The best order of 7 unequal screened charges in a quartic well

7 classical particles move on the x axis: 4 of kind A (charge q = 2, trap energy 0.5x⁴), 2 of kind B (charge q = 4, trap energy x⁴) and 1 of kind C (charge q = 9, trap energy 2.25x⁴). A pair at distance r adds qq′ exp(−r)/r. Find the order in the ground state, and enclose its energy E₀.

Bounds, including the cost of other orders, are rounded outwards (lower ones down, upper ones up), and the closest rival's energy down and its slack up. Percentages come from the printed bounds.

In a fixed order each pair energy is convex in x′ − x, so it lies above its tangent at trial positions, a constant force qq′ e⁻ʳ(1 + r)/r². The particles then decouple. With G the net force on one from the others, minimizing qx⁴/4 − Gx gives E ≥ E_trial − Σ [qx⁴/4 − Gx + ¾(G⁴/q)^(1/3)] for that whole order. Take ABBAACA at −2.1322, −1.4785, −0.7344, −0.1265, 0.361, 1.196, 2.0959. For each later particle, a row gives the distance, the pair energy and the force on that particle.
A₁ | 0.6537, 6.365217, 16.1024 | 1.3978, 1.414452, 2.4264 | 2.0057, 0.268367, 0.4022 | 2.4932, 0.132593, 0.1858 | 3.3282, 0.19393, 0.2522 | 4.2281, 0.013793, 0.0171
B₂ | 0.7441, 10.217159, 23.9481 | 1.352, 1.530901, 2.6632 | 1.8395, 0.691044, 1.0667 | 2.6745, 0.927981, 1.275 | 3.5744, 0.06274, 0.0803
B₃ | 0.6079, 7.165562, 18.953 | 1.0954, 2.442255, 4.6718 | 1.9304, 2.705784, 4.1075 | 2.8303, 0.166753, 0.2257
A₄ | 0.4875, 5.039261, 15.3762 | 1.3225, 3.62679, 6.3692 | 2.2224, 0.195012, 0.2828
A₅ | 0.835, 9.352983, 20.5542 | 1.7349, 0.40675, 0.6412
C₆ | 0.8999, 8.13311, 17.1709
particle | G | qx³ | slack
A₁ | −19.3861 | −19.3871 | 2.0×10⁻⁸
B₂ | −12.9309 | −12.9278 | 1.9×10⁻⁷
B₃ | −1.5835 | −1.5844 | 5.9×10⁻⁸
A₄ | −0.0098 | −0.004 | 0.00014
A₅ | 0.1051 | 0.0941 | 7.6×10⁻⁵
C₆ | 15.3872 | 15.397 | 1.2×10⁻⁶
A₇ | 18.418 | 18.4137 | 3.5×10⁻⁷
The rows' pair energies sum to 8.388352 + 13.429825 + 12.480354 + 8.861063 + 9.759733 + 8.13311, and the trap adds 29.664293. The minimum for ABBAACA is therefore in [90.71651, 90.71673].

trial for ABBAACA | lower | upper | gap/E₀
equal spacing 0.7 from −2.2, matched to the equilibrium | 14 | 96 | 90%
equilibrium rounded to 0.1 | 83.4 | 91.0 | 8.4%
equilibrium rounded to 0.01 | 90.02 | 90.73 | 0.78%
equilibrium rounded to 0.001 | 90.677 | 90.717 | 0.044%

The closest rival, AABBACA, taken at −2.155, −1.646, −1.044, −0.291, 0.341, 1.19, 2.093, has the unbalanced forces 0.037, −0.044, −0.005, −0.009, 0.008, 0.069, −0.053, so it can't go below its energy less its slack, 90.7348 − 0.0003 = 90.7345. Certifying all 54 orders (up to reflection) at their equilibria, in interval arithmetic, took 0.1 s. The table has the lowest 14 and the highest two.
rank | order | spacings | E, at least
1 | ABBAACA | 0.65, 0.74, 0.61, 0.49, 0.83, 0.90 | 90.71672
2 | AABBACA | 0.51, 0.60, 0.75, 0.63, 0.85, 0.90 | 90.7347
3 | AACABBA | 0.52, 0.84, 0.86, 0.63, 0.76, 0.66 | 90.7747
4 | ABABACA | 0.65, 0.60, 0.61, 0.63, 0.85, 0.90 | 90.7797
5 | AABABCA | 0.51, 0.60, 0.61, 0.62, 1.01, 0.90 | 91.021
6 | AACBABA | 0.52, 0.84, 1.03, 0.62, 0.61, 0.66 | 91.149
7 | AABBCAA | 0.51, 0.61, 0.77, 1.04, 0.84, 0.52 | 91.155
8 | ABAABCA | 0.65, 0.59, 0.47, 0.61, 1.01, 0.90 | 91.208
9 | AAABBCA | 0.50, 0.47, 0.59, 0.77, 1.02, 0.90 | 91.340
10 | AABACBA | 0.51, 0.61, 0.63, 0.86, 1.00, 0.66 | 91.520
11 | ABAACBA | 0.66, 0.60, 0.49, 0.85, 1.00, 0.66 | 91.621
12 | ABACABA | 0.66, 0.62, 0.85, 0.85, 0.62, 0.66 | 91.631
13 | ACAABAB | 0.90, 0.83, 0.48, 0.60, 0.60, 0.61 | 91.646
14 | AACAABB | 0.52, 0.83, 0.84, 0.49, 0.61, 0.77 | 91.661
53 | BAAABAC | 0.59, 0.45, 0.45, 0.59, 0.61, 0.82 | 94.15
54 | BAAAABC | 0.59, 0.45, 0.45, 0.46, 0.59, 0.98 | 94.53
The first equilibrium's energy is at most 90.71673. So 90.71672 ≤ E₀ ≤ 90.71673, and the ground state is ABBAACA. Any inequivalent order costs at least 0.017 more, about 0.019% of E₀.